Single positivity conditions for spinless fermions on a graph of six sites and eight bonds

The c are fermion operators, and n = c†c. There are N particles. Enclose the lowest eigenvalue E₀ of
  (a) H = 3n₁n₂ + 3n₂n₃ + 3n₂n₄ + 3n₂n₅ + 3n₃n₄ + 3n₃n₅ + 3n₄n₅ + 3n₅n₆ + (c†₁c₂ − c†₂c₃ − c†₂c₄ + c†₂c₅ − c†₃c₄ − c†₃c₅ − c†₄c₅ + c†₅c₆ + h.c.); N = 3
  (b) H = 3n₁n₂ + 3n₂n₃ + 3n₂n₄ + 3n₂n₅ + 4n₃n₄ + 3n₃n₅ + 3n₄n₅ + 3n₅n₆ − (c†₁c₂ + c†₂c₃ + c†₂c₄ − c†₂c₅ − c†₃c₄ + c†₃c₅ + c†₄c₅ + c†₅c₆ + h.c.); N = 2

Bounds are rounded outwards (lower ones down, upper ones up). Percentages come from the rounded numbers as printed.

(a) H is unchanged by complex conjugation and the site permutations (3 4) and (1 6)(2 5). Average the ground state over the group that these generate, and write ≃ between operators that then have equal means. Then H ≃ 4c†₁c₂ − 8c†₂c₃ + 2c†₂c₅ − 2c†₃c₄ + 6n₁n₂ + 12n₂n₃ + 3n₂n₅ + 3n₃n₄. The aim is to write this as a constant plus positive multiples of operators P with ⟨P⟩ ≥ 0. Below, |A|² is A†A. The standard conditions D, Q and G are A†A for A made of cc, c†c† and c†c, while T1 and T2 are A†A + AA† for ccc and c†cc.

With inequalities on single sites and bonds, the operators are
  P₁ = n₁n₂ (D)
  P₂ = (1 − n₁)(1 − n₂) = 1 − n₁ − n₂ + n₁n₂ (Q)
  P₃ = |n₁(1 − n₂) + c†₁c₂|² = n₁ + n₂ − 2n₁n₂ + (c†₁c₂ + h.c.) ≃ n₁ + n₂ + 2c†₁c₂ − 2n₁n₂
  P₄ = n₂n₃ (D)
  P₅ = (1 − n₂)(1 − n₃) = 1 − n₂ − n₃ + n₂n₃ (Q)
  P₆ = |n₂(1 − n₃) − c†₂c₃|² = n₂ + n₃ − 2n₂n₃ − (c†₂c₃ + h.c.) ≃ n₂ + n₃ − 2c†₂c₃ − 2n₂n₃
  P₇ = n₂n₅ (D)
  P₈ = |n₂(1 − n₅) + c†₂c₅|² = n₂ + n₅ − 2n₂n₅ + (c†₂c₅ + h.c.) ≃ 2n₂ + 2c†₂c₅ − 2n₂n₅
  P₉ = n₃n₄ (D)
  P₁₀ = |n₃(1 − n₄) − c†₃c₄|² = n₃ + n₄ − 2n₃n₄ − (c†₃c₄ + h.c.) ≃ 2n₃ − 2c†₃c₄ − 2n₃n₄
Then H ≃ 8P₁ + 2P₂ + 2P₃ + 14P₄ + 6P₅ + 4P₆ + 5P₇ + P₈ + 5P₉ + P₁₀ − 8, so E₀ ≥ −8.

Allowing triangles and tetrahedra too, the new operators are
  P₁₁ = Σn − 3 ≃ −3 + 2n₁ + 2n₂ + 2n₃ (mean 0)
  P₁₂ = |n₁(1 − n₂) + 2c†₁c₂|² = n₁ + 4n₂ − 5n₁n₂ + (2c†₁c₂ + h.c.) ≃ n₁ + 4n₂ + 4c†₁c₂ − 5n₁n₂
  P₁₃ = |n₁(1 − n₂) + 3c†₁c₂|² = n₁ + 9n₂ − 10n₁n₂ + (3c†₁c₂ + h.c.) ≃ n₁ + 9n₂ + 6c†₁c₂ − 10n₁n₂
  P₁₄ = |c†₂ + 2c†₃ + 2c†₄|² = 9 − n₂ − 4n₃ − 4n₄ − (2c†₂c₃ + 2c†₂c₄ + 4c†₃c₄ + h.c.) ≃ 9 − n₂ − 8n₃ − 8c†₂c₃ − 8c†₃c₄
  P₁₅ = |c†₂ + c†₃ + 2c†₄ + c†₅|² = 7 − n₂ − n₃ − 4n₄ − n₅ − (c†₂c₃ + 2c†₂c₄ + c†₂c₅ + 2c†₃c₄ + c†₃c₅ + 2c†₄c₅ + h.c.) ≃ 7 − 2n₂ − 5n₃ − 12c†₂c₃ − 2c†₂c₅ − 4c†₃c₄
  P₁₆ = (n₂ + n₃ + n₄ + n₅ − 1)(n₂ + n₃ + n₄ + n₅ − 2) = 2 − 2n₂ − 2n₃ − 2n₄ − 2n₅ + 2n₂n₃ + 2n₂n₄ + 2n₂n₅ + 2n₃n₄ + 2n₃n₅ + 2n₄n₅ ≃ 2 − 4n₂ − 4n₃ + 8n₂n₃ + 2n₂n₅ + 2n₃n₄ (consecutive integers)
  P₁₇ = |c₂ − c₃ + c₅|² = n₂ + n₃ + n₅ − (c†₂c₃ − c†₂c₅ + c†₃c₅ + h.c.) ≃ 2n₂ + n₃ − 4c†₂c₃ + 2c†₂c₅
Then 6H ≃ 24P₁ + 47P₂ + 21P₁₁ + 3P₁₂ + 2P₁₃ + P₁₄ + P₁₅ + 9P₁₆ + 7P₁₇ − 18, so E₀ ≥ −3.

For an upper bound, fill the orthogonal orbitals (−1, 1, 2, 2, 1, −1), (−3, 1, 0, 0, −1, 3) and (2, 0, 1, 1, 0, 2). Then γᵢⱼ = ⟨c†ᵢcⱼ⟩ is the sum of vᵢvⱼ/|v|² over the orbitals v, so γ₁₁ = γ₆₆ = 14/15, γ₂₂ = γ₅₅ = 2/15, γ₃₃ = γ₄₄ = γ₃₄ = 13/30, γ₁₂ = γ₅₆ = −7/30, γ₂₃ = γ₂₄ = γ₃₅ = γ₄₅ = 1/6, γ₂₅ = 1/30. By Wick's theorem, ⟨nᵢnⱼ⟩ = γᵢᵢγⱼⱼ − γᵢⱼ², so ⟨n₁n₂⟩ = ⟨n₅n₆⟩ = 7/100, ⟨n₂n₃⟩ = ⟨n₂n₄⟩ = ⟨n₃n₅⟩ = ⟨n₄n₅⟩ = 3/100, ⟨n₂n₅⟩ = 1/60, ⟨n₃n₄⟩ = 0. This gives 4·(−7/30) − 8·(1/6) + 2·(1/30) − 2·(13/30) = −46/15 from the hopping and 6·(7/100) + 12·(3/100) + 3·(1/60) = 83/100 from the interaction. So ⟨H⟩ = −671/300 ≤ −2.2366.

Hence −3 ≤ E₀ ≤ −2.2366, a gap of 25% of the energy that the trial state gains by hopping (3.067). Numerically (uncertified) E₀ ≈ −2.2608, so the lower bound has 97% of the slack.

(b) Average as before. Then H ≃ −4c†₁c₂ − 8c†₂c₃ + 2c†₂c₅ + 2c†₃c₄ + 6n₁n₂ + 12n₂n₃ + 3n₂n₅ + 4n₃n₄.

With inequalities on single sites and bonds, the operators are
  P₁ = 2 − Σn ≃ 2 − 2n₁ − 2n₂ − 2n₃ (mean 0)
  P₂ = n₁n₂ (D)
  P₃ = |3n₁(1 − n₂) − c†₁c₂|² = 9n₁ + n₂ − 10n₁n₂ − (3c†₁c₂ + h.c.) ≃ 9n₁ + n₂ − 6c†₁c₂ − 10n₁n₂
  P₄ = n₂n₃ (D)
  P₅ = |n₂(1 − n₃) − c†₂c₃|² = n₂ + n₃ − 2n₂n₃ − (c†₂c₃ + h.c.) ≃ n₂ + n₃ − 2c†₂c₃ − 2n₂n₃
  P₆ = n₂n₅ (D)
  P₇ = (1 − n₂)(1 − n₅) = 1 − n₂ − n₅ + n₂n₅ ≃ 1 − 2n₂ + n₂n₅ (Q)
  P₈ = |n₂(1 − n₅) + c†₂c₅|² = n₂ + n₅ − 2n₂n₅ + (c†₂c₅ + h.c.) ≃ 2n₂ + 2c†₂c₅ − 2n₂n₅
  P₉ = n₃n₄ (D)
  P₁₀ = |n₃(1 − n₄) + c†₃c₄|² = n₃ + n₄ − 2n₃n₄ + (c†₃c₄ + h.c.) ≃ 2n₃ + 2c†₃c₄ − 2n₃n₄
Then 3H ≃ 9P₁ + 38P₂ + 2P₃ + 60P₄ + 12P₅ + 14P₆ + P₇ + 3P₈ + 18P₉ + 3P₁₀ − 19, so E₀ ≥ −19/3 ≥ −6.3334.

Allowing triangles and tetrahedra too, the new operators are
  P₁₁ = (1 − n₁)(1 − n₂) = 1 − n₁ − n₂ + n₁n₂ (Q)
  P₁₂ = |n₁(1 − n₂) − c†₁c₂|² = n₁ + n₂ − 2n₁n₂ − (c†₁c₂ + h.c.) ≃ n₁ + n₂ − 2c†₁c₂ − 2n₁n₂
  P₁₃ = |c₂ − c₃ − c₄ + c₅|² = n₂ + n₃ + n₄ + n₅ − (c†₂c₃ + c†₂c₄ − c†₂c₅ − c†₃c₄ + c†₃c₅ + c†₄c₅ + h.c.) ≃ 2n₂ + 2n₃ − 8c†₂c₃ + 2c†₂c₅ + 2c†₃c₄
  P₁₄ = (n₂ + n₃ + n₄ + n₅ − 1)(n₂ + n₃ + n₄ + n₅ − 2) = 2 − 2n₂ − 2n₃ − 2n₄ − 2n₅ + 2n₂n₃ + 2n₂n₄ + 2n₂n₅ + 2n₃n₄ + 2n₃n₅ + 2n₄n₅ ≃ 2 − 4n₂ − 4n₃ + 8n₂n₃ + 2n₂n₅ + 2n₃n₄ (consecutive integers)
Then 2H ≃ 16P₂ + 16P₄ + 4P₆ + 6P₉ + 4P₁₁ + 4P₁₂ + 2P₁₃ + P₁₄ − 6, so E₀ ≥ −3.

For an upper bound, take the state (unnormalized; a ket lists its sites' occupations, and its own creation operators stand in the order of those sites):
  2|101000⟩ + 2|100100⟩ + 6|100010⟩ + 6|100001⟩ + |011000⟩ + |010100⟩ + 3|010010⟩ + 6|010001⟩ + |001010⟩ + 2|001001⟩ + |000110⟩ + 2|000101⟩ on sites 1, 2, 3, 4, 5 and 6, with ⟨c†₁c₂⟩ = ⟨c†₅c₆⟩ = 58/137, ⟨c†₂c₃⟩ = ⟨c†₂c₄⟩ = ⟨c†₃c₅⟩ = ⟨c†₄c₅⟩ = 15/137, ⟨c†₂c₅⟩ = −2/137, ⟨c†₃c₄⟩ = 10/137, ⟨n₁n₂⟩ = ⟨n₃n₄⟩ = ⟨n₅n₆⟩ = 0, ⟨n₂n₃⟩ = ⟨n₂n₄⟩ = ⟨n₃n₅⟩ = ⟨n₄n₅⟩ = 1/137, ⟨n₂n₅⟩ = 9/137
This gives −4·(58/137) − 8·(15/137) + 2·(−2/137) + 2·(10/137) = −336/137 from the hopping and 12·(1/137) + 3·(9/137) = 39/137 from the interaction. So ⟨H⟩ = −297/137 ≤ −2.1678.

Hence −3 ≤ E₀ ≤ −2.1678, a gap of 34% of the energy that the trial state gains by hopping (2.453). Numerically E₀ ≈ −2.1841, so the lower bound has 98% of the slack.